Exactly solvable pieces for the SU(3) Heisenberg model on a five-coordinated tetragonal net, J = (1/2, 1, 1)

SU(3) spins, each with three colours, sit on an infinite five-coordinated tetragonal net. Its 3D cell has eight sites (A1 to A8), and A3(0,−1,−1) is A3 shifted by (0,−1,−1) cells. Each cell's 20 bonds form three symmetry classes:
class 1, J₁ = 1/2: A1–A3(0,−1,−1), A2–A5, A4–A8, A6–A7 (making dimers)
class 2, J₂ = 1: A1–A4, A1–A4(0,0,−1), A2–A3, A2–A3(0,0,−1), A5–A6, A5–A6(0,0,−1), A7–A8(0,1,0), A7–A8(0,1,1) (making chains)
class 3, J₃ = 1: A1–A2, A1–A8(−1,0,0), A2–A6(−1,0,−1), A3–A4(−1,1,0), A3–A5(0,1,0), A4–A7, A5–A7(−1,0,0), A6–A8(0,0,1) (making squares)
H = Σ J Pᵢⱼ counts each bond once, and Pᵢⱼ swaps two sites' colours. Bound the ground-state energy per site, e.

Decimal bounds are rounded outwards (lower ones down, upper ones up). Gaps and percentages come from the printed numbers.

Let pₖ be the mean of ⟨P⟩ over class k. The classes have 1/2, 1 and 1 bonds per site, so e = (1/4)p₁ + p₂ + p₃. An operator inequality on a small piece, averaged over its symmetry copies, constrains p₁, p₂ and p₃ in any state. Minimizing e under such constraints gives a lower bound. A piece's sites are numbered as listed. The sum C of all swaps within a set equals Σ (column − row) over the boxes of its Young diagram, which has at most three rows, and subsets' diagrams combine by the Littlewood–Richardson rule. Diagrams are given by row lengths, in the order of the C terms.

Single bonds allow −1 ≤ p₁, p₂, p₃ ≤ 1, so e ≥ −9/4, with the optimum p = (−1, −1, −1).

Stars.
(a) On the four-arm star {A1, A2, A4, A4(0,0,−1), A8(−1,0,0)}, P₁₂+P₁₃+P₁₄+P₁₅ = C(1…5) − C(2…5) has minimum −2, at [2,2,1] [2,2] (C = −2, 0) and [3,1,1] [3,1] (C = 0, 2), and next −1, at [4,1] [4] (C = 5, 6). Its bonds 1–3, 1–4 (class 2) and 1–2, 1–5 (class 3) give 2p₂ + 2p₃ ≥ −2, which the last optimum's −4 violates.
(b) On the five-arm star {A1, A2, A4, A4(0,0,−1), A8(−1,0,0), A3(0,−1,−1)}, P₁₂+P₁₃+P₁₄+P₁₅+P₁₆ = C(1…6) − C(2…6) has minimum −2, at [3,2,1] [3,2] (C = 0, 2) and [4,1,1] [4,1] (C = 3, 5), and next −1, for example at [2³] [2,2,1] (C = −3, −2). Its bonds 1–6 (class 1), 1–3, 1–4 (class 2) and 1–2, 1–5 (class 3) give p₁ + 2p₂ + 2p₃ ≥ −2, which the last optimum's −5 violates.
By (a) and (b), e = (1/4)(2p₂ + 2p₃) + (1/4)(p₁ + 2p₂ + 2p₃) ≥ −1/2 − 1/2 = −1, now at p = (0, 0, −1).

Complete multipartite pieces.
(c) On the square {A1, A6(−1,0,−1), A2, A8(−1,0,0)} (opposite corners first), P₁₃+P₁₄+P₂₃+P₂₄ = C(1…4) − C(3,4) − C(1,2) has minimum −2, at [2,1,1] [2] [1,1] (C = −2, 1, −1) and [2,2] [2] [2] (C = 0, 1, 1), up to swapping like groups of sites, and next 0, for example at [2,1,1] [1,1] [1,1] (C = −2, −1, −1). Its four bonds of class 3 give 4p₃ ≥ −2, which the last optimum's −4 violates.
They gain nothing, as p = (0, −1/2, −1/2) has the same energy and satisfies the earlier ones and the one inequality kept for these pieces.

Trial states give upper bounds.
A group of n sites, antisymmetrized in n colours, has P = −1 inside. Between groups of n and m sites with s colours in common, ⟨P⟩ = s/(nm).
Colour {A1, A4(0,0,−1), A8(−1,0,0)} with 1,2,3, {A2, A3(0,0,−1), A6(−1,0,−1)} with 1,2,3 and {A5, A7(−1,0,0)} with 1,2, and repeat in every cell. Then p₁ = 1/3, p₂ = (2 × (−1) + 6 × 1/3)/8 = 0 and p₃ = (3 × (−1) + 5 × 1/3)/8 = −1/6, so e ≤ −1/12 < −0.0833.
Random colours have e = 3/4, and the trial state gains 5/6 on that.

Each row keeps the pieces above it, except in the last column. Gaps run from the exact fractions above to the −1/12 of the trial state, relative to that gain.
pieces added | inequalities kept for these pieces (the strongest for each left side) | e ≥ | gap | e ≥ from these and single bonds
single bonds | 6 | −2.2500 | 260% | −2.2500
stars | 13 | −1.0000 | 110% | −1.0000
complete multipartite pieces | 1 | −1.0000 | 110% | −1.7500
The last column also rests on:
  for complete multipartite pieces, e = (1/4)p₁ + p₂ + (1/4)(4p₃) ≥ −1/4 − 1 − 1/2 = −7/4
Of the inequalities kept in all rows together, eleven aren't printed above, as no bound in the table needs them.

So −1.0000 ≤ e ≤ −0.0833. The trial state leaves slack 5/3 in (a) and 2 in (b). Multiplied by 1/4 and 1/4, that is 45% and 55% of the gap of 11/12. With e ≤ −1/12, the inequalities above force p₂ ≤ 0.667; p₃ ≥ −0.500.

With unweighted pieces alone, the bound depends on the number of colours as follows:
colours | inequalities that decide | e ≥
2 | 2p₂ + 2p₃ ≥ −1 (four-arm star); p₁ + 2p₂ + 2p₃ ≥ −1 (five-arm star) | −1/2
3 | 2p₂ + 2p₃ ≥ −2 (four-arm star); p₁ + 2p₂ + 2p₃ ≥ −2 (five-arm star) | −1
4 | 2p₂ + 2p₃ ≥ −3 (four-arm star); p₁ + 2p₂ + 2p₃ ≥ −3 (five-arm star) | −3/2
5 | p₂ ≥ −1 (bond); p₃ ≥ −1 (bond); p₁ + 2p₂ + 2p₃ ≥ −4 (five-arm star) | −2
6 or 8 | p₁ ≥ −1 (bond); p₂ ≥ −1 (bond); p₃ ≥ −1 (bond) | −9/4